Is the CCSD density matrix that of any state? GaBr, (8e, 7o)

The bond length is set to 2.37 Å. H is the Coulomb Hamiltonian of 8 electrons in the 7 natural orbitals of a ¹A₁ CASSCF/cc-pVDZ solution, with 29 inner orbitals (15 a₁, 2 a₂, 6 b₁, 6 b₂) kept full. This finite model is defined by its integrals in double precision, and its lower bounds say nothing about the continuum.

Orbitals (C2v labels; main atomic weights):
1 (b₁), 2 (b₂): Br 4pπ
3 (a₁): σ; Br 4p 80%, Ga 4p 12%
4 (a₁): σ on Ga; Ga 4s 85%, Ga 4p 12%
5 (b₁), 6 (b₂): Ga 4pπ
7 (a₁): σ*; Ga 4p 50%, Br 4p 16%, non-valence 26%

The determinant Φ with occupations |2222000⟩ lies at −4495.6769 hartree. E is H's lowest singlet eigenvalue, in millihartree (mEh) from there, and −E will be called the correlation energy. Which positivity conditions do the CCSD moments break, and does that take the CCSD energy below E?

Energy bounds are rounded outwards (lower ones down, upper ones up), and the Hartree–Fock, MP2, CCSD and CCSD(T) energies towards E. The bounds' gaps, and the percentages that follow, come from the printed numbers.

⟨H⟩ is linear in the one- and two-electron density matrices (the moments), so its minimum under conditions that every state obeys is a lower bound, here certified in interval arithmetic. The minimizing moments are called the optimum. With annihilators a, occupations n = a†a and their total N, ⟨B†B⟩ ≥ 0 for any linear combination B of monomials aa (D), a†a† (Q) or a†a (G). For aaa (T1) or a†aa (T2), the three-electron terms cancel in ⟨B†B + BB†⟩ ≥ 0. The moments are spin-invariant, and obey the sum rules ⟨X(N − 8)⟩ = ⟨XS_z⟩ = 0 for X = 1 or a†a.

Full CI (142 ¹A₁ functions) gives a state Ψ with the leading weights |2222000⟩ 0.944, |2220200⟩ 0.021, |2220020⟩ 0.021, |2202002⟩ 0.0048, |1212101⟩ 0.0022, |2112011⟩ 0.0022. Ψ proves E ≤ −39.181 and is numerically exact, so a lower bound's gap to that is its own slack. MP2, CCSD (iterated from the CISD amplitudes) and CCSD(T) are floating-point values for the same H, on the restricted Hartree–Fock solution that Φ relaxes to. Its HOMO–LUMO gap is 0.45 hartree. In mEh from Φ, it lies at −0.377, MP2 at −24.856, CCSD at −38.554 and CCSD(T) at −39.060.

The CCSD moments are symmetrized matrix elements between its left (Λ) and right states. They obey the sum rules and give its energy, but since the two states differ, squares need not be positive. Like the optima, they are uncertified. In this selection, n with no arrow counts both spins.
rounded mean of | Ψ | CCSD | DQG+T1+T2 | DQG
n₁, n₂ | 1.995 | 1.996 | 1.995 | 1.993
n₃ | 1.984 | 1.985 | 1.984 | 1.981
n₄ | 1.912 | 1.913 | 1.912 | 1.901
n₅, n₆ | 0.047 | 0.046 | 0.047 | 0.054
n₇ | 0.020 | 0.018 | 0.020 | 0.022
a†₅↑a†₅↓a₄↓a₄↑ | −0.142 | −0.142 | −0.142 | −0.153
a†₇↑a†₇↓a₃↓a₃↑ | −0.071 | −0.070 | −0.071 | −0.079
a†₇↑a†₇↓a₄↓a₄↑ | −0.029 | −0.028 | −0.029 | −0.043

An eigenvalue is the least value of a condition's mean square over B with coefficients of norm 1. For the CCSD moments:
condition | eigenvalue | its operator B
D | above −10⁻⁵ | –
Q | −0.00002 | 0.81 a†₃↑a†₃↓ + 0.30 a†₁↑a†₁↓ + 0.30 a†₂↑a†₂↓ − 0.27 a†₃↑a†₄↓ + 0.27 a†₃↓a†₄↑ + …
G | −0.00002 | 0.51 a†₃↑a₇↑ + 0.51 a†₃↓a₇↓ − 0.36 a†₄↑a₇↑ − 0.36 a†₄↓a₇↓ − 0.23 a†₁↑a₅↑ + …
T1 | −0.00003 | 0.50 a₇↑a₅↓a₁↑ + 0.50 a₇↑a₆↓a₂↑ − 0.35 a₇↑a₅↑a₁↓ − 0.35 a₇↑a₆↑a₂↓ − 0.31 a₅↓a₅↑a₃↑ + …
T2 | −0.00007 | 0.50 n₄↓a₄↑ − 0.27 n₇↑a₃↑ − 0.26 n₄↓a₃↑ − 0.25 n₅↓a₄↑ − 0.25 n₆↓a₄↑ + …

CCSD violates Q, for example on orbitals 3 [σ], 4 [σ on Ga] and 7 [σ*]. Take B₁ = a†₇↑a†₇↓, B₂ = a†₄↑a†₄↓ and B₃ = a†₃↑a†₃↓.
rounded mean of | Ψ | CCSD
B₁†B₁ = (1−n₇↑)(1−n₇↓) = 1 − n₇↑ − n₇↓ + n₇↑n₇↓ | 0.987194 | 0.988419
B₂†B₂ = (1−n₄↑)(1−n₄↓) = 1 − n₄↑ − n₄↓ + n₄↑n₄↓ | 0.043240 | 0.042893
B₃†B₃ = (1−n₃↑)(1−n₃↓) = 1 − n₃↑ − n₃↓ + n₃↑n₃↓ | 0.005285 | 0.005064
B₁†B₂ = a₇↓a₇↑a†₄↑a†₄↓ = a†₄↑a†₄↓a₇↓a₇↑ | −0.028823 | −0.028301
B₁†B₃ = a₇↓a₇↑a†₃↑a†₃↓ = a†₃↑a†₃↓a₇↓a₇↑ | −0.070724 | −0.070420
B₂†B₃ = a₄↓a₄↑a†₃↑a†₃↓ = a†₃↑a†₃↓a₄↓a₄↑ | 0.003363 | 0.003612
For B = 2B₁ − B₂ + 28B₃, the last column gives ⟨B†B⟩ = 4×0.988419 + 0.042893 + 784×0.005064 + 4×0.028301 − 112×0.070420 − 56×0.003612 = −0.009363, against 0.141332 in Ψ.

CCSD violates G, for example on orbitals 3 [σ], 4 [σ on Ga] and 7 [σ*]. Take B₁ = a†₇↑a₄↓, B₂ = a†₃↑a₇↓ and B₃ = a†₄↑a₇↓.
rounded mean of | Ψ | CCSD
B₁†B₁ = n₄↓(1−n₇↑) = n₄↓ − n₄↓n₇↑ | 0.947425 | 0.948247
B₂†B₂ = (1−n₃↑)n₇↓ = n₇↓ − n₃↑n₇↓ | 0.005363 | 0.005120
B₃†B₃ = (1−n₄↑)n₇↓ = n₇↓ − n₄↑n₇↓ | 0.001348 | 0.000940
B₁†B₂ = a†₄↓a₇↑a†₃↑a₇↓ = −a†₃↑a†₄↓a₇↓a₇↑ | 0.009594 | 0.009795
B₁†B₃ = a†₄↓a₇↑a†₄↑a₇↓ = −a†₄↑a†₄↓a₇↓a₇↑ | 0.028823 | 0.028301
B₂†B₃ = −n₇↓a†₄↑a₃↑ | 0.000995 | 0.000993
For B = B₁ + 5B₂ − 35B₃, the last column gives ⟨B†B⟩ = 0.948247 + 25×0.005120 + 1225×0.000940 + 10×0.009795 − 70×0.028301 − 350×0.000993 = −0.002923, against 0.462880 in Ψ.

The lower bounds L are:
conditions | L | gap over −E | seconds
DQ | −107.295 | 174% | 0.03
DQG | −42.237 | 7.8% | 0.08
DQG+T1 | −40.521 | 3.4% | 0.1
DQG+T1+T2 | −39.235 | 0.14% | 0.6
Each comes with an identity ⟨H⟩ − L = a sum of squares, which holds for any moments that obey the sum rules. Split by condition, the certificates found give, in mEh:
certificate | moments | D | Q | G | T1 | T2 | rounding | ⟨H⟩ − L
DQ | Ψ | 21.457 | 46.656 | – | – | – | 0.001 | 68.114
DQ | CCSD | 20.666 | 48.075 | – | – | – | 0.000 | 68.741
DQG | Ψ | 0.271 | 1.374 | 1.411 | – | – | 0.000 | 3.056
DQG | CCSD | 0.285 | 1.539 | 1.859 | – | – | 0.000 | 3.683
DQG+T1 | Ψ | 0.025 | 0.265 | 0.397 | 0.652 | – | 0.001 | 1.340
DQG+T1 | CCSD | 0.054 | 0.460 | 0.803 | 0.650 | – | 0.000 | 1.967
DQG+T1+T2 | Ψ | 0.003 | 0.004 | 0.005 | 0.000 | 0.041 | 0.001 | 0.054
DQG+T1+T2 | CCSD | 0.011 | 0.052 | 0.031 | 0.000 | 0.587 | 0.000 | 0.681

CCSD is at least 0.627 mEh above E (about 1.6% of −E), although no state has its moments. CCSD(T) is at least 0.121 mEh above E (about 0.31% of −E). MP2 is at least 14.325 mEh above E (about 37% of −E).